The order of the low levels of CHeH⁷⁺ (line with spacings R and 2R, R = 0.8 bohr)

Two electrons move in the continuum around fixed nuclei: C, H and He lie on a line in that order, with spacings R and 2R, where R = 0.8. In atomic units Ĥ = h₁ + h₂ + 1/r₁₂, with h = −∇²/2 − 6/r_C − 1/r_H − 2/r_He. Energies omit the nuclear repulsion, 6/0.8 + 2/1.6 + 12/2.4 = 13.75. The point group is C∞v, of whose rotations about the z axis only multiples of 45° are used to sort the states. Levels are numbered 1¹Σ⁺, 2¹Σ⁺, … in each sector. How much of their order can be proved?

Bounds are rounded outwards (lower ones down, upper ones up). Gaps come from the printed numbers.

The states of h below −2.5 are counted by the eigenvalues above 1 of its Birman–Schwinger kernel. Expanding that in 1518 Sturmians, with a bound on the rest, shows that eigenvalue number 19 is at most 0.966, so there are only 18: 8×σ + 4×π + δ. Gaussian orbitals |i⟩ approximate those, and 7×σ + 3×π + δ more allow for correlation. Bounds on their residuals prove h ≥ Σ eᵢ|i⟩⟨i| − 2.5(1 − P), where P projects on all 33. These are the main ones used below, with their radius about the centre of charge, their mean inverse distance from each kind of centre (which shows where they sit) and their e:

orbital | √⟨r²⟩ | ⟨1/r_C⟩ | ⟨1/r_H⟩ | ⟨1/r_He⟩ | e
1σ | 0.680 | 6.00 | 1.26 | 0.42 | −20.093
2σ | 0.716 | 1.54 | 2.07 | 0.57 | −7.421
1π | 1.01 | 1.56 | 1.06 | 0.42 | −6.343
3σ | 1.35 | 1.56 | 0.77 | 0.36 | −5.946
4σ | 1.7 | 0.57 | 0.76 | 1.88 | −5.208
2π | 1.5 | 0.75 | 0.83 | 0.59 | −3.810
5σ | 1.6 | 0.85 | 1.03 | 0.68 | −3.670
6σ | 1.8 | 0.77 | 0.82 | 0.85 | −3.496

Without repulsion a configuration has its bare energy, the sum of its e. A state with an electron outside P is only known to lie above −20.093 − 2.5 = −22.593, a ceiling on every bound from these orbitals. Bazley's projection restores part of the repulsion: by Cauchy–Schwarz, 1/r₁₂ is at least the operator that is (Q r₁₂ Q)⁻¹ on a set Q of configurations and 0 elsewhere, so that replacement lowers every level. Here Q holds all 1089 products, and the true Ĥ in the same space gives upper bounds (31 s). Each gap is relative to the level's distance below the one-electron ion at −20.090.

level | leading configuration (uncertified) | its bare energy | lower | upper | gap
1¹Σ⁺ | (1σ)² 99% | −20.093 − 20.093 = −40.186 | −36.840 | −36.581 | 1.6%
1³Σ⁺ | 1σ 2σ 97% | −20.093 − 7.421 = −27.514 | −26.289 | −26.274 | 0.24%
2¹Σ⁺ | 1σ 2σ 95% | −20.093 − 7.421 = −27.514 | −26.140 | −26.093 | 0.78%
1³Π | 1σ 1π 98% | −20.093 − 6.343 = −26.436 | −25.119 | −25.101 | 0.36%
1¹Π | 1σ 1π 96% | −20.093 − 6.343 = −26.436 | −24.995 | −24.952 | 0.88%
2³Σ⁺ | 1σ 3σ 97% | −20.093 − 5.946 = −26.039 | −24.847 | −24.833 | 0.30%
3³Σ⁺ | 1σ 4σ 97% | −20.093 − 5.208 = −25.301 | −24.778 | −24.770 | 0.17%
3¹Σ⁺ | 1σ 4σ 88% | −20.093 − 5.208 = −25.301 | −24.759 | −24.743 | 0.34%
4¹Σ⁺ | 1σ 3σ 90% | −20.093 − 5.946 = −26.039 | −24.685 | −24.638 | 1.0%
2³Π | 1σ 2π 95% | −20.093 − 3.810 = −23.903 | −23.226 | −23.198 | 0.90%
2¹Π | 1σ 2π 94% | −20.093 − 3.810 = −23.903 | −23.208 | −23.173 | 1.1%
4³Σ⁺ | 1σ 5σ 64% | −20.093 − 3.670 = −23.763 | −23.010 | −22.975 | 1.2%
5¹Σ⁺ | 1σ 5σ 73% | −20.093 − 3.670 = −23.763 | −23.001 | −22.961 | 1.4%
5³Σ⁺ | 1σ 6σ 64% | −20.093 − 3.496 = −23.589 | −22.932 | −22.894 | 1.4%

The same calculation puts every other level at −22.872 or above, so exactly 5·1 + 2·2 + 5·3 + 2·6 = 36 states lie lower, counting each level's spin and spatial degeneracy. The proved order is 1¹Σ⁺ < 1³Σ⁺ < 2¹Σ⁺ < 1³Π < 1¹Π < 2³Σ⁺ < 3³Σ⁺ < 3¹Σ⁺ < 4¹Σ⁺ < {2³Π, 2¹Π} < {4³Σ⁺, 5¹Σ⁺} < 5³Σ⁺, with overlapping enclosures in braces. Repulsion puts 3¹Σ⁺ below 4¹Σ⁺, although 1σ 4σ starts 0.738 above 1σ 3σ.

Separate Temple–Lehmann bounds with correlated Gaussians, listed only where they beat Bazley's and at least halve the gap, narrow 1¹Σ⁺ to [−36.5902006, −36.5901856], 1³Σ⁺ to [−26.276137, −26.275435], 2¹Σ⁺ to [−26.1005, −26.0963], 1³Π to [−25.103758, −25.103158] and 4¹Σ⁺ to [−24.6477, −24.6427].

Where one configuration makes up at least half of both a triplet and a singlet of the same symmetry, the best of these enclosures test Hund's rule. The means are those of the pure configuration in each spin:

configuration | levels | ⟨r₁₂⟩ | ⟨1/r₁₂⟩ | singlet − triplet | lower level
1σ 2σ | 1³Σ⁺, 2¹Σ⁺ | 0.919, 0.882 | 1.30, 1.54 | [0.174935, 0.179837] | triplet
1σ 1π | 1³Π, 1¹Π | 0.863, 0.815 | 1.40, 1.62 | [0.108158, 0.151758] | triplet
1σ 3σ | 2³Σ⁺, 4¹Σ⁺ | 0.959, 0.932 | 1.25, 1.50 | [0.1853, 0.2043] | triplet
1σ 4σ | 3³Σ⁺, 3¹Σ⁺ | 2.18, 2.18 | 0.533, 0.564 | [0.011, 0.035] | triplet
1σ 2π | 2³Π, 2¹Π | 1.67, 1.66 | 0.733, 0.762 | [−0.010, 0.053] | undecided
1σ 5σ | 4³Σ⁺, 5¹Σ⁺ | 1.53, 1.53 | 0.827, 0.853 | [−0.026, 0.049] | undecided